Three proposed lower bounds for one electron and charges 1/2 and 1/2 at R = 8.4

In atomic units and in the continuum, h = −∇²/2 − 1/(2r₁) − 1/(2r₂), with the centres fixed 8.4 apart. E is its lowest level.
Test these claims.
(a) Each centre binds the electron by at most its own 1s energy, so E ≥ −1/8 − 1/8.
(b) By Teller's theorem the total energy, with the repulsion (1/4)/8.4, is at least that of the separated parts, so E ≥ −1/8 − (1/4)/8.4.
(c) The 1s orbital of the first centre is that atom's exact ground state, so perturbing it to first order gives E ≥ −1/8 − (1/2)·(1 − 5.2·e^(−8.4))/8.4.

Final and intermediate bounds are rounded outwards (lower ones down, upper ones up) unless marked otherwise, with their coefficients and those of P rounded in the safe direction. The gap comes from the printed bounds.

1. A bound that holds. Put ξ = (r₁ + r₂)/8.4, η = (r₂ − r₁)/8.4, x = η² and ψ = (ξ + c)^σ·e^(−pξ)P(x), with σ = 8.4/(2p) − 1. Then hψ/ψ + 2p²/8.4² = (GP/P − f)/(2r₁r₂), where y = 1/(ξ + c),
f = σ[2pc + σ + 1 − 2(p(c² − 1) + cσ)y + (σ − 1)(c² − 1)y²] and GP = (1 − x)(p²P − 2P′ − 4xP″) + 4xP′.
By Barta's inequality, P > 0 and GP ≥ P·max f prove that h is at least −2p²/R², with R the distance between the centres. P comes from the power series, and a polynomial is nonnegative on [0, 1] if its coefficients' running sums are.
At p = 2.63, σ = 8.4/5.26 − 1 ≈ 0.59696, and c = 0.9 gives f ≤ 3.780 − 0.044y + 0.046y² ≤ 3.78 for 0 < y ≤ 1/1.9.
P = 1 + 1.56x + 0.61x² + 0.11x³ has GP − 3.78P = 0.0169 + 0.016664x + 0.023145x² + 0.74575x³ − 0.760859x⁴, with running sums 0.0169, 0.033564, 0.056709, 0.802459, 0.0416.
So E ≥ −2·2.63²/8.4² ≥ −0.19606.

2. A trial state. Take e^(−2.4ξ)Y with Y = 1 + 1.5η² + 0.7η⁴. The volume element is (ξ² − η²)dξ dη. So for charges Z₁ and Z₂ and a decay rate w in ξ, ⟨h⟩ = 2⟨w²(ξ² − 1) + (1 − η²)Y′²/Y² − R(Z₁ + Z₂)ξ − R(Z₁ − Z₂)η⟩/(R²⟨ξ² − η²⟩), with separate averages over ξ and η. The weight e^(−4.8ξ) on ξ > 1 gives ⟨ξ⟩ = 29/24 and ⟨ξ²⟩ = 433/288. Also
Y² = 1 + 3η² + 3.65η⁴ + 2.1η⁶ + 0.49η⁸ and (1 − η²)Y′² = 9η² + 7.8η⁴ − 8.96η⁶ − 7.84η⁸.
The weight Y² has mean 694/225 on |η| < 1, and gives ⟨η²⟩ = 15009/26719 and ⟨(1 − η²)Y′²/Y²⟩ = 271/347. So
⟨h⟩ ≈ 2(2.4²·0.50347 + 0.780980 − 8.4·1.20833)/(8.4²(1.50347 − 0.561735)), and ⟨h⟩ ≤ −0.19470.

3. The claims.
(a) comes to −0.25. That's true, as E ≥ −0.19606, but the argument fails. Each 1s energy uses the whole kinetic energy, and h has it only once.
(b) comes to −0.15477 (rounded down), and is false: the trial state lies at least 0.03993 below it. Teller's theorem is about the Thomas–Fermi functional, not the Schrödinger equation.
(c) comes to −0.18446 (rounded down), and is false: the trial state lies at least 0.01024 below it. E is concave in the second charge, so its tangent is an upper bound.

Result: −0.19606 ≤ E ≤ −0.1947. The gap is 0.70% of the trial state's total binding, 0.1947.